Order of two Bloch levels at Γ in a body-centred cubic lattice with space group I4₁32

A particle in the infinite continuum has H = −∇² + V, with

V = −0.2 C₁ − 0.2 C₂
C₁ = sin(x + y) + sin(x − y) + cyclic
C₂ = sin 3x sin 2y cos z − cos 3x sin y sin 2z + cyclic

Lengths are in units of a/2π and energies of (2πħ/a)²/2m, for a cube of side a. Reciprocal vectors G = (h, j, l) have integer entries with h + j + l even, and |G|² = h² + j² + l².

At Bloch vector k = (0, 0, 0), sector A is even under (x, y, z) → (−y + π, z, −x), and odd under (y + π/2, −x + π/2, z + 3π/2). Sector B is even under (−x + π/2, z + 3π/2, y + π/2) and (−y + π, z, −x). Bound their lowest levels, E_A and E_B, and Δ = E_B − E_A. “+ cyclic” adds the two images, under x → y → z → x, of all the terms before it in its sum.

Bounds and percentage ranges are rounded outwards (lower limits down, upper ones up). Percentages, and bounds on Δ for this V, come from the printed numbers.

Term by term V ≥ −(0.2×6 + 0.2×6) = −2.4, and subdividing the cell proves V ≥ v = −1.21.

Sector A has symmetrized waves of kinetic energy 4, 6, 10, …, of which 15 are needed.

function | kinetic energy t | mean square
f₁ = cos 2x + cos 2y + cos 2z | 4 | 3/2
f₂ = cos 2x sin y cos z + cyclic | 6 | 3/8
f₃ = sin 3x cos y + cos 3x sin z + cyclic | 10 | 3/2
f₄ = cos 2x cos 2y cos 2z | 12 | 1/8
f₅ = sin 3x sin 2y cos z + cos 3x sin y sin 2z + cyclic | 14 | 3/4
f₆ = cos 3x cos 2y sin z − sin 3x cos y cos 2z + cyclic | 14 | 3/4
f₇ = sin 3x cos 3y cos 2z + cyclic | 22 | 3/8
f₈ = sin 4x sin 2y sin 2z + cyclic | 24 | 3/8
f₉ = sin 5x cos y − cos 5x sin z + cyclic | 26 | 3/2
f₁₀ = sin 4x cos 3y sin z − sin 4x cos y sin 3z + cyclic | 26 | 3/4
f₁₁ = cos 4x sin 3y cos z + cos 4x sin y cos 3z + cyclic | 26 | 3/4
f₁₂ = sin 5x sin 2y cos z − cos 5x sin y sin 2z + cyclic | 30 | 3/4
f₁₃ = cos 5x cos 2y sin z + sin 5x cos y cos 2z + cyclic | 30 | 3/4
f₁₄ = sin 5x cos 3y + cos 5x sin 3z + cyclic | 34 | 3/2
f₁₅ = sin 5x cos 3y cos 2z − cos 5x cos 2y sin 3z + cyclic | 38 | 3/4

C₁f₁ = 2 f₂ + f₃
C₂f₁ = (1/2) f₅ − (1/2) f₁₀ + (1/2) f₁₂
Vf₁ = −0.4 f₂ − 0.2 f₃ − 0.1 f₅ + 0.1 f₁₀ − 0.1 f₁₂
C₁f₂ = (1/2) f₁ − (3/2) f₄ + (1/2) f₅
C₂f₂ = (1/2) f₂ − (1/8) f₃ − (1/8) f₆ + (1/4) f₇ + (1/4) f₈ + (1/8) f₉ − (1/4) f₁₁ + (1/8) f₁₃ − (1/8) f₁₄ − (1/8) f₁₅
Vf₂ = −0.1 f₁ − 0.1 f₂ + 0.025 f₃ + 0.3 f₄ − 0.1 f₅ + 0.025 f₆ − 0.05 f₇ − 0.05 f₈ − 0.025 f₉ + 0.05 f₁₁ − 0.025 f₁₃ + 0.025 f₁₄ + 0.025 f₁₅

So f₁ has energy θ = 4, and squared couplings (after normalization) w₂ = 0.4²/4 = 0.04, w₃ = 0.2² = 0.04, w₅ = 0.1²/2 = 0.005, w₁₀ = 0.1²/2 = 0.005 and w₁₂ = 0.1²/2 = 0.005. Orthogonal to f₁ and f₂, H ≥ t + v ≥ 10 − 1.21 = 8.79. So E = 3.97 is a lower bound if the Schur complement of H − E on f₁ and f₂ is nonnegative. Each other function lowers that by at most the product of its couplings over t + v − E, which leaves 3/2 × [[a, b], [b, c]], with
a = 0.03 − 0.04/4.82 − 0.005/8.82 − 0.005/20.82 − 0.005/24.82 ≥ 0.02069
c = 0.4825 − 0.000625/4.82 − 0.0075/6.82 − 0.0053125/8.82 − 0.000625/16.82 − 0.000625/18.82 − 0.001875/20.82 − 0.0003125/24.82 − 0.000625/28.82 − 0.0003125/32.82 ≥ 0.48046
|b| = |−0.1 + 0.005/4.82 − 0.005/8.82| ≤ 0.09953
As a > 0 and ac ≥ b², E_A ≥ 3.97. From above, f₁ + u f₂ has energy (4 − 0.2 u + 1.475 u²)/(1 + 0.25 u²), and u = 0.21 gives E_A ≤ 3.9792.

Sector B starts at t = 0, 2, 6, …, of which eleven are needed.

function | t | mean square
g₁ = 1 | 0 | 1
g₂ = sin(x + y) + sin(x − y) + cyclic | 2 | 3
g₃ = sin 2x cos y sin z + cyclic | 6 | 3/8
g₄ = cos(2x + 2y) + cos(2x − 2y) + cyclic | 8 | 3
g₅ = sin 3x cos y − cos 3x sin z + cyclic | 10 | 3/2
g₆ = sin 2x sin 2y sin 2z | 12 | 1/8
g₇ = sin 3x sin 2y cos z − cos 3x sin y sin 2z + cyclic | 14 | 3/4
g₈ = cos 3x cos 2y sin z + sin 3x cos y cos 2z + cyclic | 14 | 3/4
g₉ = cos 4x sin y cos z + cyclic | 18 | 3/8
g₁₀ = sin(3x + 3y) + sin(3x − 3y) + cyclic | 18 | 3
g₁₁ = cos 4x sin 3y cos z − cos 4x sin y cos 3z + cyclic | 26 | 3/4

C₁g₁ = g₂
C₂g₁ = g₇
Vg₁ = −0.2 g₂ − 0.2 g₇
C₁g₂ = 3 g₁ + 4 g₃ − (1/2) g₄
C₂g₂ = (1/2) g₅ + 3 g₆ + g₈ − g₉ − (1/2) g₁₀ − (1/2) g₁₁
Vg₂ = −0.6 g₁ − 0.8 g₃ + 0.1 g₄ − 0.1 g₅ − 0.6 g₆ − 0.2 g₈ + 0.2 g₉ + 0.1 g₁₀ + 0.1 g₁₁

Here θ = 0, and w₂ = 0.2²×3 = 0.12 and w₇ = 0.2²×(3/4) = 0.03. Keeping g₁ and g₂, with E = −0.062 below 6 − 1.21:
a = 0.062 − 0.03/12.852 ≥ 0.0596
c = 6.186 − 0.24/4.852 − 0.03/6.852 − 0.015/8.852 − 0.045/10.852 − 0.03/12.852 − 0.045/16.852 − 0.0075/24.852 ≥ 6.121
b = −0.6
As a > 0 and ac ≥ b², E_B ≥ −0.062. From above, g₁ + u g₂ has energy (−1.2 u + 6 u²)/(1 + 3 u²), and u = 0.097 gives E_B ≤ −0.058.

So far −4.0412 ≤ Δ ≤ −4.028, which already puts B lower. Now let P project on a sector's n functions of least kinetic energy, listed above or not. Ritz's upper bound ignores the rest. Schur's lower bound keeps the couplings to them, but lowers V to −1.21 among them. Aronszajn's lowers W = V + 1.21 ≥ 0 to WP(PWP)⁻¹PW, and also bounds the second level, which Temple's inequality needs.

sector | n | Ritz (upper) | Schur | Aronszajn | Temple | (upper − best lower)/splitting | time
A | 1 | 4.000 | 3.943 | 3.945 | 3.890 | 1.4% | 4 ms
A | 3 | 3.9729 | 3.9714 | 3.9714 | 3.9632 | 0.037% | 4 ms
A | 7 | 3.97199 | 3.97153 | 3.97153 | 3.96667 | 0.011% | 5 ms
A | 17 | 3.97155427 | 3.97155377 | 3.97155377 | 3.97154538 | 1.2×10⁻⁵% | 6 ms
B | 1 | 0.00 | −0.14 | −0.13 | −0.15 | 3.2% | 3 ms
B | 3 | −0.0586 | −0.0612 | −0.0612 | −0.0736 | 0.064% | 5 ms
B | 8 | −0.060905 | −0.060944 | −0.060944 | −0.061226 | 0.00097% | 5 ms

Hence −4.03249827 ≤ Δ ≤ −4.03245877, and B is lower. Among all the levels at this k (uncertified), E_A is band 14 and E_B is band 1.

First-order perturbation theory gives Δ = −4. Second order gives 4 − 0.04/2 − 0.04/6 − 0.005/10 − 0.005/22 − 0.005/26 ≈ 3.97241 for A, which is provably too high, by about 0.021% of |Δ|. For B it gives 0 − 0.12/2 − 0.03/14 ≈ −0.06214, which is provably too low, by 0.029% to 0.031% of |Δ|.

With λV in place of V, the two unrounded second-order sums predict Δ ≈ −4 − 0.03456 λ².

λ | predicted | certified Δ
−1 | −4.03 | [−4.04, −4.03]
0.25 | −4.00 | [−4.01, −4.00]
0.5 | −4.01 | [−4.01, −4.00]
1 | −4.03 | [−4.04, −4.03]
2 | −4.14 | [−4.12, −4.11]
4 | −4.55 | [−4.36, −4.35]